Weighted cluster bounds for the Hubbard model on the square lattice at n = 1

Spin-½ electrons move on an infinite two-dimensional lattice. The bond vectors, in the lattice basis, are (1,0), (0,1). Each site has four bonds.

  H = −Σ_bonds t T_ij + Σ_sites (U/2) q_i²,

with T_ij = Σ_σ (c†_iσ c_jσ + h.c.) and q_i = n_i − 1. Here t = 1 and U = 2. There is n = 1 electron per site, and e is the ground-state energy per site. How well do clusters of 2 to 8 sites, and stars, bound e from below?

Bounds are rounded outwards (lower ones down, upper ones up), and levels are rounded down unless marked “about”. Unless stated otherwise, gaps and percentages come from the printed numbers.

Single bonds. Sharing each site's terms equally among its bonds writes H as a sum of two-site operators h.
  2 per cell: h = −T_12 + 0.25(q_1² + q_2²). Its covalent and even ionic singlets form [[0, −2], [−2, 0.5]]. With N = 0 to 4 electrons the lowest levels are 0.5, −0.75, 0.25 − 0.25√65 ≥ −1.7656, −0.75 and 0.5.
The minima add, so e ≥ 2 × (−1.7656) = −3.5312.

Stars. Give each site its own terms and half of each of its bonds. Its neighbours then enter through a single orbital 2, with hopping ½√(Σt²).
  Σt² = 4 × 1², so h = −T_12 + q_1², with lowest levels 1, 0.5 − 0.5√5 ≥ −0.6181, 0.5 − 0.5√17 ≥ −1.5616, 0.5 − 0.5√5 ≥ −0.6181 and 1 for N = 0 to 4.
So e ≥ −1.5616.

Upper bounds come from trial states. Uncorrelated sites, filled at random so as to minimize just the on-site terms, have energy 0. A Hartree–Fock state in a doubled cell (local spins up to 0.19, hardly any net spin) gives e ≤ −1.1387. Separate strips holding 7/8 of the bonds, in matrix-product states of bond dimension 50, give e ≤ −1.0103. A gap is the distance from a lower bound to −1.1387, relative to the energy 1.1387 gained over the uncorrelated sites.

Anderson's clusters. Averaging a ground state over the lattice's symmetries keeps its energy and gives equivalent terms equal means. So if a cluster operator h has the same total coefficient, for each type of term, as one cell of H, then e = ⟨h⟩, which is at least the lowest level λ of h over all sectors of particle number and Sᶻ. Particle–hole symmetry makes a chemical potential unnecessary. A cluster's means refer to the lowest state of h, or to a mixture if there are several. The table gives the lower bound on e when each total is shared equally, and when the shares are optimized. Sites are named by position, so 10 is the site at (1,0).
row | sites | shape | bonds | largest sector | equal weights | optimized | gap | seconds
(a) | 00 01 10 | path | 2 | 9 | −2.4383 | −2.3723 | 108% | <0.1
(b) | 00 01 10 11 | 4-ring | 4 | 36 | −1.6705 | −1.6705 | 47% | <0.1
(c) | 00 01 02 11 | star | 3 | 36 | −1.9949 | −1.8630 | 64% | <0.1
(d) | 00 01 02 10 11 | 4-ring, one dangling site | 5 | 100 | −1.8288 | −1.6273 | 43% | 0.2
(e) | 01 10 11 12 21 | star | 4 | 100 | −1.7390 | −1.5616 | 37% | <0.1
(f) | 00 01 02 10 11 12 | two 4-rings | 7 | 400 | −1.7364 | −1.5970 | 40% | 0.3
(g) | 01 02 10 11 12 21 | 4-ring, two dangling sites | 6 | 400 | −1.7297 | −1.5616 | 37% | 0.6
(h) | 00 01 02 10 11 12 21 | two 4-rings, one dangling site | 8 | 1225 | −1.7209 | −1.5559 | 37% | 1
(i) | 00 01 02 10 11 12 20 21 | three 4-rings | 10 | 4900 | −1.5899 | −1.4673 | 29% | 9
(j) | 01 02 10 11 12 13 21 22 | two 4-rings, two dangling sites | 9 | 4900 | −1.7725 | −1.5439 | 36% | 4
With equal weights (d), (e), (f), (g), (h) and (j) each lose to some smaller cluster. Optimized, (e) with 5 sites beats every equal-weight row. At equal size, optimized (e) beats (d) and (g) beats (f) despite having fewer bonds.

Number the sites as listed, from 1. Row (a) has bonds 12 13. Its optimized weights round to
  h = −2(T_12 + T_13)/2 + q_1².
With 0, 1, 2, … electrons the lowest levels are about 1.00, −1.00, −2.372, −2.372, −2.372, −1.00, 1.00. The proved minimum gives e ≥ −2.3723.

Row (d) has bonds 12 14 23 25 45. Its optimized weights round to
  h = −1.02(T_12 + T_25)/2 − 0.89(T_14 + T_45)/2 − 0.09 T_23 + 0.15(q_1² + q_5²)/2 + 0.55 q_2² − 0.04 q_3² + 0.34 q_4².
The levels are about 1.00, −0.25, −1.36, −1.581, −1.629, −1.627, −1.629, −1.581, −1.36, −0.25, 1.00. The proved minimum gives e ≥ −1.6290. A separate certificate, not shown, has less rounded coefficients, and its own minimum over all particle numbers gives −1.6273.

Row (e) has bonds 13 23 34 35. Its optimized weights round to
  h = −2(T_13 + T_23 + T_34 + T_35)/4 + q_3².
The levels are about 1.00, −0.62, −1.562, −1.562, −1.562, −1.562, −1.562, −1.562, −1.562, −0.62, 1.00. The proved minimum gives e ≥ −1.5616.

Row (j) has bonds 12 14 25 34 45 47 56 58 78. In its certificate, h is the sum over rows of the coefficient times the average of the operators.
operators | equal share | mean at equal shares (uncertified) | optimized coefficient, rounded
T_ij, total −2:
  T_12, T_78 | 2/9 | 1.56 | −0.22
  T_14, T_25, T_47, T_58 | 4/9 | 0.78 | −1
  T_34, T_56 | 2/9 | 1.56 | −0.28
  T_45 | 1/9 | 0.41 | −0.5
q_i², total 1:
  q_1², q_2², q_7², q_8² | 1/2 | 0.40 | 0.29
  q_3², q_6² | 1/4 | 0.37 | 0.02
  q_4², q_5² | 1/4 | 0.43 | 0.69
The levels are about 1.00, −0.01, −0.84, −1.04, −1.22, −1.37, −1.494, −1.522, −1.544, −1.522, −1.494, −1.37, −1.22, −1.04, −0.84, −0.01, 1.00. The proved minimum gives e ≥ −1.5439. Equal weights let ⟨T_34⟩ exceed ⟨T_45⟩ by 1.15, and the optimum brings both to about 0.98.

Reweighting (j) gains 0.2286, or 36% of its gap at equal weights. By the unrounded bounds of separate runs, reweighting only T_ij gives 80% of that gain and only q_i² gives 3%.

The gap 0.4052 of (j) splits among the terms of H by the difference of their uncertified means:
term | coefficient per site | mean in the bound | in the best trial state | part of the gap
T_ij | −2 | 0.9778 | 0.7842 | 0.387
q_i² | 1 | 0.4118 | 0.4297 | 0.018

Result: −1.4673 ≤ e ≤ −1.1387, a gap of 29%. The lower bound comes from row (i), by a separate certificate that is not shown.